Bounds on the charge gap of an acyclic C₁₁H₁₃ non-Kekulé triradical in the Pariser–Parr–Pople model

The molecule is C₁₁H₁₃, with the SMILES [CH2]C=CC([CH2])=CC([CH2])=CC=C. Its 11 carbons, numbered in that order, have one π orbital each, and the 10 bonds are 1–2–3–4–5, 6–7–8, 9–10–11, 4–6 and 7–9. The Hamiltonian is H = −t Σ hᵢⱼ + U Σ nᵢ↑nᵢ↓ + Σ Vᵢⱼ(nᵢ − 1)(nⱼ − 1), where hᵢⱼ = Σσ (c†ᵢσ cⱼσ + h.c.) hops along a bond. Here t = 2.4 eV and U = 8 eV. The geometry is idealized as flat, with bonds of 1.4 Å and 120° angles; 1–2–3–4, 2–3–4–6, 3–4–6–7, 4–6–7–9, 6–7–9–10 and 7–9–10–11 are trans. The last sum has each pair of atoms once. At r Å apart, Vᵢⱼ is the screened form U/(2√(1 + 0.6117r²)) rounded to 0.01 eV, which at the shortest distances gives 2.70 eV at 1.40 Å, 1.87 eV at 2.42 Å and 1.66 eV at 2.80 Å.

E(N) is the lowest energy of this finite lattice model with N π electrons and any spin. We bound Δ = E(12) + E(10) − 2E(11), the model's ionization energy less its electron affinity.

Bounds are rounded outwards (lower ones down, upper ones up). Differences and percentages come from the printed numbers.

The Hückel levels are ±5.0424, ±4.1569, ±3.0223, ±2.4000 and 0 (three times) eV, so 11 free electrons leave an open shell, with three in the three orbitals at 0 eV. The interaction alone is least for occupations such as 11111111110, 11111111111 and 21111111111, with 10, 11 and 12 electrons. The graph is bipartite, so particle–hole symmetry gives E(12) = E(10) + 8 eV.

energy | N = 10 | N = 11 | N = 12 | second difference
free electrons | −29.2432 | −29.2432 | −29.2432 | 0.0000
least interaction energy | 0 | 0 | 8 | 8
best determinant found (upper bounds) | −18.766 | −17.065 | −10.766 | 4.598
Lanczos vector (upper bounds) | −20.387 | −18.502 | −12.387 | 4.230

The Lanczos vectors have spins 0, 3/2 and 0. To prove Δ > 0, lower bounds on E(10) and E(12) must add up to more than 2×(−18.502) = −37.004 eV. For each N we minimize ⟨H⟩ over moments for which ⟨A†B⟩ is a positive semidefinite matrix and ⟨A†(Σnᵢ − N)⟩ = 0, averaging over the symmetry (1↔11, 2↔10, 3↔9, 4↔7, 5↔8), and verify the dual solution in interval arithmetic. For N = 11 every multiplet has a member with total Sᶻ = ½, so that is fixed too. Rung 0 draws A and B from 1, cᵢσ, nᵢ, nᵢ↑nᵢ↓, cᵢ↑cᵢ↓ and the spins Sᵢ, and each later rung adds a family, all together with adjoints, spin-rotated images and i ↔ j.

rung | added | most moments | seconds | E(10) ≥ | E(11) ≥ | E(12) ≥ | Δ ≥ | Δ ≤
0 | – | 247 | 0.6 | −29.798 | −29.244 | −21.798 | −14.592 | 25.714
1 | nᵢ↓cᵢ↑ on the 11 atoms | 332 | 0.6 | −23.764 | −21.124 | −15.764 | −2.524 | 9.474
2 | c†ᵢσ cⱼσ′ and cᵢσ cⱼσ′ on the 10 bonds | 752 | 3.2 | −22.462 | −19.869 | −14.462 | 0.080 | 6.964
3 | Sᶻᵢcⱼ↑ + S⁻ᵢcⱼ↓ on the 10 bonds | 1005 | 6.1 | −21.624 | −19.039 | −13.624 | 1.756 | 5.304
4 | nᵢcⱼ↑ on the 10 bonds | 1399 | 16 | −21.531 | −18.988 | −13.531 | 1.942 | 5.202
5 | c†ⱼ↓cᵢ↑cᵢ↓ on the 10 bonds | 1929 | 33 | −21.388 | −18.942 | −13.388 | 2.228 | 5.110

Rung 2 is the first to prove Δ > 0. By the last, 11 electrons are favoured over both 10 and 12 for every chemical potential between −18.502 + 21.388 = 2.886 and −13.388 + 18.502 = 5.114 eV. The last brackets on the three energies are 1.001, 0.440 and 1.001 eV wide, which makes that on Δ 2.882 eV wide, or 68% of the trial states' |Δ|.

Rung 5 gives these bounds when it is told less about the sector.

rung 5 with | E(10) ≥ | E(11) ≥ | E(12) ≥ | Δ ≥ | Δ ≤
no condition on Sᶻ | −21.388 | −18.981 | −13.388 | 2.228 | 5.188
only ⟨Σnᵢ⟩ = N | −21.388 | −18.981 | −13.388 | 2.228 | 5.188

These are some of the last rung's uncertified moments, with the symmetry-averaged trial states' in brackets.

moment | N = 10 | N = 11 | N = 12
⟨n₁⟩ | 0.877 (0.916) | 1.000 (1.000) | 1.123 (1.085)
⟨n₂⟩ | 0.945 (0.968) | 1.000 (1.000) | 1.055 (1.032)
⟨n₃⟩ | 0.879 (0.923) | 1.000 (1.000) | 1.121 (1.077)
⟨n₄⟩ | 0.937 (0.938) | 1.000 (1.000) | 1.063 (1.062)
⟨n₅⟩ | 0.915 (0.897) | 1.000 (1.000) | 1.085 (1.103)
⟨n₆⟩ | 0.895 (0.717) | 1.000 (1.000) | 1.105 (1.283)
Σ⟨nᵢ↑nᵢ↓⟩ | 1.131 (1.242) | 1.433 (1.499) | 2.131 (2.242)

For the plain Hubbard model on the same graph, in units of t, rung 5 gives:

model | E(10) | E(11) | E(12) | Δ ≥ | trial Δ | Δ ≤
Hubbard, U = 1t | [−10.407, −10.272] | [−10.028, −9.959] | [−9.407, −9.272] | 0.104 | 0.374 | 0.512
Hubbard, U = 2t | [−9.037, −8.754] | [−8.286, −8.138] | [−7.037, −6.754] | 0.202 | 0.768 | 1.064
Hubbard, U = 4t | [−7.168, −6.715] | [−5.857, −5.604] | [−3.168, −2.715] | 0.872 | 1.778 | 2.284